One electron on the bare nuclei of C₅H₆O (SMILES Cc1ccco1)

The 12 nuclei of C₅H₆O are fixed by this idealized Z-matrix, in bohr and degrees:
C1
C2 C1 2.8
C3 C2 2.6 C1 134
C4 C3 2.7 C2 106 C1 180
C5 C4 2.6 C3 106 C2 0
O6 C5 2.55 C4 110 C3 0
H7 C1 2.05 C2 111 C3 0
H8 C1 2.05 C2 110 C3 −120
H9 C1 2.05 C2 110 C3 120
H10 C3 2.05 C2 126 C1 0
H11 C4 2.05 C3 128 C2 180
H12 C5 2.05 C4 134 C3 180
One nonrelativistic electron in ℝ³ has H = −½Δ − Σ Zᵢ/rᵢ in atomic units. We enclose the deepest levels of this ion, C₅H₆O⁴³⁺.

Bounds are rounded outwards (lower ones down, upper ones up). Percentages come from the printed numbers.

Near a nucleus Z, the other 11 attract by Φ + U₁ + U₂ + …, where the multipole Uₗ has the angular mean square (Mₗrˡ)²/(2l+1), so M₁ is the field. Its 1s level should be near e = −Z²/2 − Φ. Distances are shown rounded, but all sums use them unrounded.
C1: Φ = 6/2.8 + 6/4.97 + 6/7.02 + 6/6.74 + 8/4.55 + 3×1/2.05 + 1/5.76 + 1/8.98 + 1/8.42 ≈ 8.723, so e ≈ −26.723. The fields, 0.77 from C2, 0.39 from O6, 0.24 from C3, 0.24 from H7 and 7 more, combine to M₁ = 1.38; M₂ = 0.296 and M₃ = 0.215.
C2: Φ = 6/2.8 + 6/2.6 + 6/4.23 + 6/4.13 + 8/2.56 + 1/4.02 + 2×1/3.996 + 1/4.15 + 1/6.23 + 1/6.02 ≈ 11.766, so e ≈ −29.766. The fields, 1.2 from O6, 0.89 from C3, 0.77 from C1, 0.35 from C5 and 7 more, combine to M₁ = 1.08; M₂ = 0.667 and M₃ = 0.314.
C3: Φ = 6/4.97 + 6/2.6 + 6/2.7 + 6/4.23 + 8/4.22 + 1/5.34 + 2×1/6.24 + 1/2.05 + 1/4.28 + 1/6.27 ≈ 10.438, so e ≈ −28.438. The fields, 0.89 from C2, 0.82 from C4, 0.45 from O6, 0.33 from C5 and 7 more, combine to M₁ = 1.68; M₂ = 0.517 and M₃ = 0.227.
C4: Φ = 6/7.02 + 6/4.23 + 6/2.7 + 6/2.6 + 8/4.22 + 1/7.84 + 2×1/8.02 + 1/4.28 + 1/2.05 + 1/4.29 ≈ 10.030, so e ≈ −28.030. The fields, 0.89 from C5, 0.82 from C3, 0.45 from O6, 0.33 from C2 and 7 more, combine to M₁ = 1.73; M₂ = 0.505 and M₃ = 0.223.
C5: Φ = 6/6.74 + 6/4.13 + 6/4.23 + 6/2.6 + 8/2.55 + 1/8.15 + 2×1/7.41 + 1/6.23 + 1/4.15 + 1/2.05 ≈ 10.487, so e ≈ −28.487. The fields, 1.2 from O6, 0.89 from C4, 0.35 from C2, 0.33 from C3 and 7 more, combine to M₁ = 1.86; M₂ = 0.584 and M₃ = 0.292.
O6: Φ = 6/4.55 + 6/2.56 + 2×6/4.22 + 6/2.55 + 1/6.28 + 2×1/5.09 + 2×1/6.19 + 1/3.91 ≈ 9.994, so e ≈ −41.994. The fields, 0.92 from C5, 0.92 from C2, 0.34 from C4, 0.34 from C3 and 7 more, combine to M₁ = 1.81; M₂ = 0.518 and M₃ = 0.234.

Cutting space into disjoint balls and their exterior, with Neumann conditions, lowers every level. For a nucleus alone in a ball of radius d, the slopes of hydrogen's regular s and p solutions at Zd give floors, in units of Z²: O (d = 0.7) has its first two levels above −0.503×64 and −0.181×64; C (d = 0.9) has its first two levels above −0.504×36 and −0.183×36; H (d = 0.6) has no level under −2.557. In O6's ball the others attract by at most Σ Z/(distance − 0.7) ≈ 6/3.85 + 6/1.86 + 2×6/3.52 + 6/1.85 + 1/5.58 + 2×1/4.39 + 2×1/5.49 + 1/3.21, which rounds up to 12.8. The exterior's potential is harmonic, so it is lowest on some ball's surface. For each ball, here are that attraction, the floors under its first two levels, and the floor under the potential on its surface.
ball | others | first | second | surface
C1 | 12.0 | −30.2 | −18.6 | −18.7
C2 | 16.9 | −35.1 | −23.5 | −23.6
C3 | 14.5 | −32.7 | −21.1 | −21.2
C4 | 14.0 | −32.2 | −20.6 | −20.7
C5 | 14.9 | −33.1 | −21.5 | −21.6
O6 | 12.8 | −45.0 | −24.4 | −24.3
H10 (the worst H) | 12.0 | −14.6 | – | −13.7
So at most 6 levels lie under ρ = −24.4, set by O6's second level, and the ground energy is at least −45, against −968 for the united atom.

With that count, Temple's lower bound lies about σ²/(−24.4 − e) under the energy of a trial function with variance σ². A plain 1s has σ² ≈ M₁²/Z² + 9M₂²/2Z⁴ + 45M₃²/Z⁶. The factor 1 + Σ Uₗ(1/(lZ²) + r/((l+1)Z)), over l ≤ L, cancels those multipoles and gains about 9M₁²/4Z⁴ + 15M₂²/2Z⁶ + 525M₃²/8Z⁸.
C1: σ² ≈ 1.38²/36 + 0.296²/288 + 0.215²/1037 ≈ 0.053, and with every remainder bounded it is at most 0.054, costing 0.054/2.32 = 0.023. Polarizing gains 0.0033 + 1.4×10⁻⁵ + 1.8×10⁻⁶, and leaves σ² ≤ 0.00071, 0.00018, 0.00012 for L = 1, 2, 3.
C2: σ² ≈ 1.08²/36 + 0.667²/288 + 0.314²/1037 ≈ 0.034, and with every remainder bounded it is at most 0.035, costing 0.035/5.37 = 0.0065. Polarizing gains 0.0020 + 7.2×10⁻⁵ + 3.9×10⁻⁶, and leaves σ² ≤ 0.0020, 0.00017, 5.9×10⁻⁵ for L = 1, 2, 3.
C3: σ² ≈ 1.68²/36 + 0.517²/288 + 0.227²/1037 ≈ 0.079, and with every remainder bounded it is at most 0.080, costing 0.080/4.04 = 0.020. Polarizing gains 0.0049 + 4.3×10⁻⁵ + 2.0×10⁻⁶, and leaves σ² ≤ 0.0016, 0.00028, 0.00022 for L = 1, 2, 3.
C4: σ² ≈ 1.73²/36 + 0.505²/288 + 0.223²/1037 ≈ 0.084, and with every remainder bounded it is at most 0.085, costing 0.085/3.63 = 0.023. Polarizing gains 0.0052 + 4.1×10⁻⁵ + 1.9×10⁻⁶, and leaves σ² ≤ 0.0016, 0.00029, 0.00024 for L = 1, 2, 3.
C5: σ² ≈ 1.86²/36 + 0.584²/288 + 0.292²/1037 ≈ 0.097, and with every remainder bounded it is at most 0.098, costing 0.098/4.09 = 0.024. Polarizing gains 0.0060 + 5.5×10⁻⁵ + 3.3×10⁻⁶, and leaves σ² ≤ 0.0021, 0.00044, 0.00033 for L = 1, 2, 3.
O6: σ² ≈ 1.81²/64 + 0.518²/910 + 0.234²/5825 ≈ 0.051, and with every remainder bounded it is at most 0.052, costing 0.052/17.6 = 0.0030. Polarizing gains 0.0018 + 7.7×10⁻⁶ + 2.1×10⁻⁷, and leaves σ² ≤ 0.00036, 3.7×10⁻⁵, 2.5×10⁻⁵ for L = 1, 2, 3.

Lehmann's method treats the 6 functions together: if (H−λ)(H−ρ) is negative on the span of m of them, m levels lie between λ and ρ. Terms between sites are bounded by Cauchy–Schwarz. This and Ritz's upper bounds take 0.8 s of interval arithmetic. The table has each level's enclosure without polarization, its widths before rounding as L grows, and the best enclosure.
level | near | L=0 | widths at L=1, 2, 3 | best | width/Φ
1 | O6 | [−41.9975, −41.9944] | 2×10⁻⁵, 2×10⁻⁶, 1×10⁻⁶ | [−41.996275, −41.996273] | 2×10⁻⁵%
2 | C2 | [−29.7727, −29.7662] | 0.0004, 3×10⁻⁵, 1×10⁻⁵ | [−29.76842, −29.76840] | 0.0002%
3 | C5 | [−28.511, −28.486] | 0.0005, 0.0001, 8×10⁻⁵ | [−28.49284, −28.49275] | 0.0009%
4 | C3 | [−28.458, −28.438] | 0.0004, 6×10⁻⁵, 5×10⁻⁵ | [−28.44308, −28.44302] | 0.0006%
5 | C4 | [−28.054, −28.030] | 0.0004, 8×10⁻⁵, 6×10⁻⁵ | [−28.03580, −28.03573] | 0.0007%
6 | C1 | [−26.746, −26.722] | 0.0003, 7×10⁻⁵, 5×10⁻⁵ | [−26.72596, −26.72590] | 0.0007%

The C levels spread over at least 3.04, from C2 up to C1. To more digits C5's e is in [−28.4866727, −28.4866726], so level 3 lies between 0.00607 and 0.00617 below it. The balls' −45 was 7.2% too low.